Sums of squares for a spin-½ chain with YXY, X and Z terms

Each site n ∈ ℤ has a spin ½, with Pauli matrices Xₙ, Yₙ, Zₙ, and

H = Σₙ [YₙXₙ₊₁Yₙ₊₂ − Xₙ − Zₙ].

Bound the ground-state energy per site, e, by writing H as a constant plus squares.

Bounds are rounded outwards (lower ones down, upper ones up), but values after ≈ are rounded to the nearest. Gaps come from the printed numbers.

Term by term, e ≥ −3. Anticommuting terms do better: (Y₁X₂Y₃ − X₁ − Z₁)² = 3, so e ≥ −√3 ≥ −1.733.

A square A†A has a nonnegative mean, and a Pauli string's lies in [−1, 1]. Write ≃ for equality once summed over translates.
A = 5 − 3X₁ − 3Z₁ + 3Y₁X₂Y₃ has A†A = 52 − 30X₁ − 30Z₁ + 30Y₁X₂Y₃.
The summand of H is then ≃ (1/30) A†A − 26/15, so e ≥ −26/15 ≈ −1.7333. That does no better than the anticommuting sets.

Matrix-product states of bond dimension χ give e ≤ −1.488 (χ = 2) and −1.568 (χ = 4 to 32). The best product state found has −1.414, which puts the correlation energy at about 0.154. Gaps to −1.568 below are fractions of that.

A semidefinite program finds the best squares built from all strings, of limited length, in a window of sites, with leftover terms of H bounded by their size:

most factors | most sites spanned | window | strings | e ≥ | gap | time
1 | 1 | 4 | 13 | −2.415 | 550% | 0.01 s
1 | 1 | 12 | 37 | −2.415 | 550% | 0.02 s
2 | 2 | 4 | 40 | −1.675 | 69% | 0.02 s
2 | 2 | 10 | 112 | −1.592 | 16% | 0.3 s
2 | 3 | 6 | 100 | −1.597 | 19% | 0.2 s
3 | 3 | 4 | 112 | −1.675 | 69% | 0.1 s
3 | 3 | 6 | 208 | −1.594 | 17% | 2 s
2 | 3 | 10 | 184 | −1.581 | 8.4% | 2 s

So −1.581 ≤ e ≤ −1.568. The lower bound comes from the row (2, 3, 10), by a separate certificate that is not printed. The row (2, 2, 10) falls from −1.592 to −1.616 when the squares may not use Yₙ anywhere, −1.606 without Zₙ, −1.606 without YₙYₙ₊₁, −1.603 without YₙXₙ₊₁, −1.603 without XₙYₙ₊₁, −1.600 without Xₙ, −1.598 without YₙZₙ₊₁ and −1.598 without ZₙYₙ₊₁. Other strings, which it uses no more than these, were not tested.

uncertified mean | best row's optimum | trial state
YₙXₙ₊₁Yₙ₊₂ | −0.382 | −0.328
Xₙ | 0.635 | 0.649
Zₙ | 0.563 | 0.592